Temple's bound with a proved gap for a C₇H₇ radical with one triangle in the Hubbard model

The molecule is C₇H₇, with the SMILES [CH2]C(=C)C1=CC1=C. Its seven carbons, numbered in that order, have one π orbital each, and the seven bonds are 1–2–3, 4–5–6–7, 2–4 and 4–6. The Hamiltonian is H = −t Σ hᵢⱼ + U Σ nᵢ↑nᵢ↓, where hᵢⱼ = Σσ (c†ᵢσ cⱼσ + h.c.) hops along a bond. Here t = 1 and U = 0.75, so energies are in units of t.

With seven π electrons and total spin 1/2, this finite lattice model has 784 multiplets, with energies E₀ ≤ E₁ ≤ …. We bound E₀ from both sides, using only products of the Hamiltonian with vectors.

Bounds are rounded outwards: lower ones (including Temple's ρ) down, and upper ones (the mean energies) up. Differences and percentages come from the printed numbers.

Temple's inequality says that a state with mean energy m and variance σ² gives E₀ ≥ m − σ²/(ρ − m), provided that m < ρ ≤ E₁. It follows from ⟨(H − E₀)(H − ρ)⟩ ≥ 0. A Ritz value for E₁ is an upper bound, so it can't serve as ρ. But the repulsion is positive, so no level Eⱼ falls as U grows, and at U = 0 all are known. The Hückel levels are −2.3799, −1.4142, −0.2914, 0, 0.7510, 1.4142 and 1.9202. Listing their occupations from the lowest up, the free doublets begin:

level | occupations | energy
E₀ | 2221 | −8.1710
E₁ | 2212 | −7.8796
E₂ | 22201 | −7.4200
E₃–E₄ | 22111 | −7.1286
E₅ | 22021 | −6.8372
E₆–E₇ | 222001, 2122 | −6.7568
E₈–E₉ | 221101 | −6.4654

The free E₁ gives ρ = −7.880, but at U = 0.75 the best trial state has m = −6.980863, which is above it. So start from E₈ ≥ −6.466 and raise U in steps, with the start and the steps planned from the numerical low spectrum up to the final U. Eⱼ ≥ x means that at most j levels lie below x, so finding i of them in a window under x leaves at most j − i below the window, there and at all larger U. Residuals verify each value to 10⁻⁴ (0.01 s in all, without the planning).

U | known | eigenvalues found below that | conclusion
0.1 | E₈ ≥ −6.466 | −6.5602, −6.5767, −6.6377 | E₅ ≥ −6.638
0.25 | E₅ ≥ −6.638 | −6.7134, −6.7575 | E₃ ≥ −6.758
0.35 | E₃ ≥ −6.758 | −6.7961 | E₂ ≥ −6.797
0.6 | E₂ ≥ −6.797 | −6.8452 | E₁ ≥ −6.846

So ρ = −6.846 is valid at U = 0.75, whereas such a chain from E₃ or E₅ is estimated to end near −7.18 or −7.01. The trial states are Lanczos vectors grown from the free ground doublet, which has Σ⟨nᵢ↑nᵢ↓⟩ = 2×0.1784 + 0.2558 + 0.1815 + 0.1690 + 0.1974 + 0.5346 = 1.6951, and so m ≈ −8.1710 + 0.75×1.6951. The tridiagonal matrix begins with −6.90, −1.89, −1.53, 0.79, 1.87 on its diagonal and 0.57, 2.22, 2.51, 3.91 beside it. Lehmann's bound is Temple's for the vector of the same Krylov space that makes it highest. Widths are shares of the 0.0814 that m gains in all.

Lanczos steps | m ≥ E₀ | σ² | ρ − m | Temple | width | Lehmann | width
0 | −6.8995 | 0.320 | 0.0535 | −12.9 | 7372% | −12.9 | 7372%
1 | −6.962 | 0.0605 | 0.116 | −7.49 | 649% | −7.41 | 550%
2 | −6.9761 | 0.0188 | 0.1301 | −7.13 | 189% | −7.09 | 140%
3 | −6.979 | 0.00703 | 0.133 | −7.032 | 65% | −7.014 | 43%
4 | −6.980 | 0.00237 | 0.134 | −6.998 | 22% | −6.992 | 15%
6 | −6.9807 | 0.000484 | 0.1347 | −6.9843 | 4.4% | −6.9827 | 2.5%
8 | −6.980837 | 0.000124 | 0.134837 | −6.98176 | 1.1% | −6.98131 | 0.58%
10 | −6.980863 | 0.0000116 | 0.134863 | −6.980950 | 0.11% | −6.980921 | 0.071%

Taking E₀ ≈ −6.980863, after two steps the upper bound is off by 0.0048 and Temple's by 0.15. The inequality allows the admixed states to sit at ρ, 0.135 above E₀, while their typical excitation energy σ²/(m − E₀) is 0.0188/0.0048 ≈ 3.9. The numerical E₁ ≈ −6.602 in place of ρ would narrow Temple's last bracket by a factor of 2.81. Temple's last bound is −6.980950, and Lehmann's best gives −6.980921 ≤ E₀ ≤ −6.980863. This doublet is nondegenerate, with the next at least 0.134863 higher.